Anisotropic two-photon Rabi model with a Kerr term: which of two sectors lies lower

A doublet (σz = ±1, σ₊ = σ₋† = |↑⟩⟨↓|) couples to an untruncated oscillator a. In units of a's quantum,
H = a†a + 1.5σz + 0.2a†²a² + 0.25(a²σ₊ + a†²σ₋) + 0.2(a†²σ₊ + a²σ₋).
E₁ is the lowest energy among the states that H connects to |0,↓⟩ (no quanta), and E₂ the same for |1,↓⟩. Enclose E₂ − E₁.

Bounds are rounded outwards (lower ones down, upper ones up), and pivots are rounded down. Gaps come from the printed numbers.

First sector. a²σ₊ annihilates |0,↓⟩, and a†²σ₊ and a†²σ₋ alternately generate |0,↓⟩, |2,↑⟩, |4,↓⟩, |6,↑⟩, |8,↓⟩, …. In this chain d(n) = ⟨n|H|n⟩ and β(n) = ⟨n−1|H|n⟩², counting sites from 0.
|4j,↓⟩: d(2j) = 4j − 1.5 + 0.2(4j)(4j−1) = 3.2j² + 3.2j − 1.5, β(2j) = 0.0625(4j)(4j−1).
|4j+2,↑⟩: d(2j+1) = (4j+2) + 1.5 + 0.2(4j+2)(4j+1) = 3.2j² + 6.4j + 3.9, β(2j+1) = 0.04(4j+2)(4j+1).
Thus d = −1.5, 3.9, 4.9, 13.5, 17.7, 29.5, 36.9, 51.9, … and β = 0, 0.08, 0.75, 1.2, 3.5, 3.6, 8.25, 7.28, ….

Second sector. a²σ₊ annihilates |1,↓⟩, and a†²σ₊ and a†²σ₋ alternately generate |1,↓⟩, |3,↑⟩, |5,↓⟩, |7,↑⟩, |9,↓⟩, ….
|4j+1,↓⟩: d(2j) = (4j+1) − 1.5 + 0.2(4j+1)(4j) = 3.2j² + 4.8j − 0.5, β(2j) = 0.0625(4j+1)(4j).
|4j+3,↑⟩: d(2j+1) = (4j+3) + 1.5 + 0.2(4j+3)(4j+2) = 3.2j² + 8j + 5.7, β(2j+1) = 0.04(4j+3)(4j+2).
Thus d = −0.5, 5.7, 7.5, 16.9, 21.9, 34.5, 42.7, 58.5, … and β = 0, 0.24, 1.25, 1.68, 4.5, 4.4, 9.75, 8.4, ….

In the first sector, ψ = (20, −1) has Σψ² = 401 and Σdψ² = −600 + 3.9 = −596.1, and the links subtract 2(20√0.08) ≥ 11.31, so ⟨H⟩ ≤ (−596.1 − 11.31)/401 ≤ −1.514. For any weight q > 0, a link can lower the energy by at most qψ(n)² + (β/q)ψ(n−1)², by a completed square. So H ≥ diag R, with R(n) = d(n) − q(n) − β(n+1)/q(n+1) and q(0) = 0. In the second sector, q(2j) = 1.25(4j+1) and q(2j+1) = 1.25(4j+3) give, for n ≥ 1,
R(2j) = 3.2j² + 4.8j − 0.5 − 1.25(4j+1) − 0.032(4j+2) = 3.2j² − 0.328j − 1.814,
R(2j+1) = 3.2j² + 8j + 5.7 − 1.25(4j+3) − 0.05(4j+4) = 3.2j² + 2.8j + 1.75.
Beyond site 3, R(n) ≥ R(4) = 10.33 ≥ x = −0.541, so there the pivots of H − x, eliminated inwards by p(n) = d(n) − x − β(n+1)/p(n+1), are at least q(n). From q(4) = 11.25, rounding down:
p(3): 17.441 − 4.5/11.25 → 17.041
p(2): 8.041 − 1.68/17.041 → 7.942
p(1): 6.241 − 1.25/7.942 → 6.083
p(0): 0.041 − 0.24/6.083 → 0.001
All are positive, so E₂ ≥ −0.541 > −1.514 ≥ E₁.

Conversely, for E₂, ψ = (50, −4, 1) has Σψ² = 2517 and Σdψ² = −1250 + 91.2 + 7.5 = −1151.3, and the links subtract 2(200√0.24 + 4√1.25) ≥ 204.9, so ⟨H⟩ ≤ (−1151.3 − 204.9)/2517 ≤ −0.538. For E₁, q(2j) = 1.25(4j) and q(2j+1) = 1.25(4j+2) give
R(2j) = 3.2j² + 3.2j − 1.5 − 1.25(4j) − 0.032(4j+1) = 3.2j² − 1.928j − 1.532,
R(2j+1) = 3.2j² + 6.4j + 3.9 − 1.25(4j+2) − 0.05(4j+3) = 3.2j² + 1.2j + 1.25.
Beyond site 3, R(n) ≥ R(4) = 7.412 ≥ x = −1.517, and from q(4) = 10:
p(3): 15.017 − 3.5/10 → 14.667
p(2): 6.417 − 1.2/14.667 → 6.335
p(1): 5.417 − 0.75/6.335 → 5.298
p(0): 0.017 − 0.08/5.298 → 0.001
Hence 0.973 ≤ E₂ − E₁ ≤ −0.538 + 1.517 = 0.979.

With more digits, and the two gaps' sum relative to the splitting of about 0.976:
last site kept | E₁ | E₂ | both gaps/splitting | decided | time
1 | [−1.51520, −1.51477] | [−0.5398, −0.5384] | 0.0019 | yes | 7 ms
2 | [−1.5151081, −1.5150995] | [−0.539473, −0.539447] | 3.5e-5 | yes | 7 ms
3 | [−1.51510380, −1.51510369] | [−0.53946040, −0.53946011] | 4.1e-7 | yes | 7 ms
So 0.97564329 ≤ E₂ − E₁ ≤ 0.97564369 from the last row, against 1 without the coupling. The last row's upper states have ⟨a†a⟩ ≈ 0.00590 and ⟨σz⟩ ≈ −0.994, against ⟨a†a⟩ ≈ 1.01 and ⟨σz⟩ ≈ −0.987 (uncertified).

With the couplings scaled by λ:
λ | E₂ − E₁
0.25 | [0.998, 0.999]
0.5 | [0.993, 0.994]
0.75 | [0.986, 0.987]
1 | [0.975, 0.976]
1.25 | [0.961, 0.962]
1.5 | [0.943, 0.944]
2 | [0.896, 0.897]